Spectral gap of a quantum tree with 13 vertices and twelve wires

The wires are AB, BC, BD, BE, CF, CK, DG, DL, FH, FI, HJ, HM of length 1. The Hamiltonian is −d²/dx², with ψ continuous and outgoing slopes that add up to zero at each vertex, so λ₁ = 0. Bound the gap λ₂. How far does it rise when two vertices are merged?

Bounds are rounded outwards (lower ones down, upper ones up). Percentages and ratios come from the printed bounds.

Cutting any wire disconnects the graph, so rearrangement compares it only with an interval of the same length 12 (Nicaise): λ₂ ≥ π²/144 ≥ 0.0685.

From above, take ψ linear on each wire, with A = −6, B = −6, C = 0, D = −10, E = −6, F = 7, G = −11, H = 11, I = 7, J = 12, K = 1, L = −11, M = 12.

wire | ℓ | ∫ψ′² | ∫ψ | ∫ψ²
AB | 1 | 0 | −6 | 36
BC | 1 | 36 | −3 | 12
BD | 1 | 16 | −8 | 196/3
BE | 1 | 0 | −6 | 36
CF | 1 | 49 | 7/2 | 49/3
CK | 1 | 1 | 1/2 | 1/3
DG | 1 | 1 | −21/2 | 331/3
DL | 1 | 1 | −21/2 | 331/3
FH | 1 | 16 | 9 | 247/3
FI | 1 | 0 | 7 | 49
HJ | 1 | 1 | 23/2 | 397/3
HM | 1 | 1 | 23/2 | 397/3
all | 12 | 122 | −1 | 2348/3

With its mean removed, λ₂ ≤ 122/(2348/3 − (−1)²/12) = 1464/9391 ≤ 0.1559.

On all such functions, ∫ψ′² − 0.15∫ψ² has the diagonal (0.95, 3.8, 2.85, 2.85, 0.95, 2.85, 0.95, 2.85, 0.95, 0.95, 0.95, 0.95, 0.95) and the off-diagonals −1.025 for ℓ = 1. Of its pivots 0.950, 2.69, 2.46, 2.40, 0.413, 2.32, 0.411, 2.39, 0.395, 0.409, −0.266, 1.60, 0.014, one is negative, so these functions' gap exceeds 0.15. The rest of a general ψ vanishes at the vertices, adds its energy without a cross term, and costs at least π². By Cauchy–Schwarz, 1/λ₂ ≤ 1/0.15 + 1/π², so λ₂ ≥ 0.1477. Dividing the wires into equal elements, the same two arguments give:

length | nodes | lower | upper | width/upper | time
1 | 13 | 0.1503 | 0.1527 | 1.6% | 1 ms
1/2 | 25 | 0.15066 | 0.15125 | 0.39% | 2 ms
1/4 | 49 | 0.15074 | 0.15089 | 0.099% | 2 ms
1/8 | 97 | 0.150763 | 0.150800 | 0.025% | 5 ms

On a wire of length ℓ, a solution of energy k² is fixed by its end values, which allows an exact count. The number of levels below k² is Σ⌊kℓ/π⌋ plus the number of negative Gaussian pivots of the vertex matrix with diagonal Σ cot kℓ and off-diagonals −1/sin kℓ.

Here every kℓ is below π, so only the pivots count.

k | pivots, A to M | count
0.38829 | 2.44, 6.92, 6.33, 6.17, 1.06, 5.97, 1.05, 6.13, 1.01, 1.04, −0.767, 3.85, 9.4×10⁻⁶ | 1
0.3883 | 2.44, 6.92, 6.33, 6.17, 1.06, 5.97, 1.05, 6.13, 1.01, 1.04, −0.767, 3.85, −0.00010 | 2

The count alone gives 0.1507691 ≤ λ₂ ≤ 0.1507769, and its lower bound is 2.2 times the first one.

Merging is one constraint, so the new gap lies between λ₂ and λ₃. The same count gives λ₃ ≤ 0.5582, and is repeated for eight of the 78 pairs, starting where the trial ψ differs most.

merged | trial ψ at its vertices | new λ₂ ≥ | new λ₂ ≤ | change of midpoint
G with J | −11, 12 | 0.42495 | 0.42496 | +182%
B with J | −6, 12 | 0.34337 | 0.34338 | +128%
D with I | −10, 7 | 0.31011 | 0.31012 | +106%
K with L | 1, −11 | 0.19056 | 0.19057 | +26%
C with F | 0, 7 | 0.21529 | 0.21530 | +43%
B with L | −6, −11 | 0.16243 | 0.16244 | +7.7%
H with I | 11, 7 | 0.15869 | 0.15870 | +5.3%
J with M | 12, 12 | 0.15076 | 0.15077 | unresolved

Among these, the largest rise is 182%, for G with J.